Ground-state bootstrap of coupled anharmonic modes

On the whole of ℝ², with ħ = 1, H = ½(p_x² + p_y²) + V and
  V = −0.5x² + 0.25x⁴ − y² + 0.25y⁴ + 0.25xy².
Bound the ground energy E₀ on both sides.

Bounds, including derived ones, are rounded outwards (lower ones down, upper ones up). Widths, growth factors and percentages come from the printed numbers, and keep two significant digits.

The ground state is invariant under y → −y. The partial derivatives of V are
  V_x = x³ + 0.25y² − x
  V_y = y³ + 0.5xy − 2y
Stationarity, ⟨[H, O]⟩ = 0, gives
  O = xp_x: ⟨p_x²⟩ = ⟨x⁴⟩ + 0.25⟨xy²⟩ − ⟨x²⟩
  O = yp_y: ⟨p_y²⟩ = ⟨y⁴⟩ + 0.5⟨xy²⟩ − 2⟨y²⟩
  O = p_x: ⟨x³⟩ + 0.25⟨y²⟩ − ⟨x⟩ = 0
So E₀ = ⟨ε⟩, with ε = 0.75x⁴ + 0.75y⁴ + 0.625xy² − x² − 2y².

Every state has ⟨O†O⟩ ≥ 0, and the ground state also has ⟨O†[H, O]⟩ ≥ 0, as O cannot lower its energy. For O = ∂_x + W, with a polynomial W, these are ⟨P⟩ ≥ 0 and ⟨N⟩ ≥ 0, where
  P = xV_x + W² − W_x, N = ½V_xx − 2WV_x + 0.5|∇W|², and likewise in the other variables.

From below:
  O = ∂_x − 0.4 + 0.3x − 0.5x² + 0.5y²: P₁ = 1.25x⁴ − 0.5x²y² + 0.25y⁴ − 0.3x³ + 0.55xy² − 0.51x² − 0.4y² + 0.76x − 0.14
  O = ∂_y + 0.2y: P₂ = y⁴ + 0.5xy² − 1.96y² − 0.2
  ε − 0.5P₁ − 0.5P₂ = 0.125x⁴ + 0.25x²y² + 0.125y⁴ + 0.15x³ + 0.1xy² − 0.745x² − 0.82y² − 0.38x + 0.17
This equals −1.3 + 0.023x²y² + vᵀGv, where the positive pivots of G's Gaussian elimination show that it is a sum of squares:
  v = (y², x², x, 1), G = [0.125, 0.1135, 0.05, −0.41; 0.1135, 0.125, 0.075, −0.41; 0.05, 0.075, 0.075, −0.19; −0.41, −0.41, −0.19, 1.47], pivots ≈ 0.13, 0.022, 0.015, 0.019
Hence E₀ ≥ −1.3.

From above:
  O = ∂_x + 1.6x: N₃ = −3.2x⁴ − 0.8xy² + 4.7x² + 0.78
  O = ∂_y + 1.2y: N₄ = −2.4y⁴ − 1.2xy² + 6.3y² + 0.25x − 0.28
  −ε − 0.255N₃ − 0.314N₄ + 0.093V_x = 0.066x⁴ + 0.0036y⁴ + 0.093x³ − 0.0442xy² − 0.1985x² + 0.04505y² − 0.1715x − 0.11098
This equals −0.34 + Σ vᵀGv:
  v = (y², x², x, 1), G = [0.0036, −0.008, −0.0061, 0.013025; −0.008, 0.066, 0.0465, −0.12; −0.0061, 0.0465, 0.0415, −0.08575; 0.013025, −0.12, −0.08575, 0.22902], pivots ≈ 0.0036, 0.048, 0.0087, 0.0097
  v = (xy, y), G = [0.016, −0.016; −0.016, 0.019], pivots ≈ 0.016, 0.0030
Hence E₀ ≤ 0.34.

Give weight 1 to x and y and weight 2 to each momentum. Both conditions, for all O up to a total weight, and stationarity, for products of two such O, form a semidefinite program in the moments. Its least and greatest ⟨H⟩ bound E₀, and its duals are checked exactly. The width between the bounds is relative to the zero-point energy, E₀ − min V ≈ 1.62.

constraints | free moments | lower | upper | width | seconds
⟨V⟩ with position moments only | 8 | −1.8939 | none | — | 0.02
weight 2, without ⟨O†[H, O]⟩ ≥ 0 | 7 | −1.14 | none | — | 0.02
weight 2 (8 operators) | 10 | −1.14 | 0.27 | 0.87 | 0.03
weight 3 (16 operators) | 20 | −0.354 | 0.02 | 0.23 | 0.06
weight 4 (30 operators) | 30 | −0.2710 | −0.171 | 0.062 | 0.2
weight 5 (50 operators) | 48 | −0.269110 | −0.255 | 0.0087 | 0.6
weight 6 (80 operators) | 65 | −0.2690596 | −0.268995 | 4.0×10⁻⁵ | 2
weight 7 (120 operators) | 93 | −0.26905803 | −0.26905778 | 1.5×10⁻⁷ | 10

Trial states give E₀ ≤ −0.247 (Hartree product) and E₀ ≤ −0.26905797 (44 oscillator states a variable). The bootstrap's upper bound passes the first at weight 5.

With constraints left out at weight 6, each bound's distance from the opposite end of the best interval, [−0.26905803, −0.26905797], grows by the factor in brackets:

restriction | lower | upper
no O above weight 2 mixes variables | −0.26995 (×550) | −0.217 (×830)
⟨O†[H, O]⟩ ≥ 0 only to weight 5, stationarity kept | −0.269109 (×31) | −0.256 (×210)
⟨O†O⟩ only to weight 5 | −0.2690658 (×4.8) | −0.2669 (×34)
no O of weight 6 acts on x | −0.2690631 (×3.1) | −0.2678 (×20)
no O of weight 6 acts on y | −0.269107 (×30) | −0.2612 (×120)

The same constraints bound other means. The further columns are uncertified.

mean of | certified at weight 6 | a loose optimum at weight 2, without ⟨O†[H, O]⟩ ≥ 0 | Hartree product state
x | [−0.55645, −0.55640] | −0.26 | −0.58
x² | [0.87374, 0.87378] | 1.12 | 0.86
y² | [1.50039, 1.50055] | 2.18 | 1.48
x²y² | [1.45595, 1.45614] | 2.46 | 1.28
x⁴ | [1.66264, 1.66274] | 1.53 | 1.62
p_x² | [0.53554, 0.53557] | 0.26 | 0.55

The variance of y is at least 1.5, so the dipole sum rule makes its polarizability at least 4 × 1.5² ≥ 9.000. A Gaussian with variances 0.4 and 0.29, centred at (−0.67, 1.2), gives E₀ ≤ −0.053, above the best upper bound by 13% of the zero-point energy. The harmonic approximation min V + ½Σω, with min V ≈ −1.894 and ω ≈ 1.80, 2.36, gives 0.186, which is provably too high.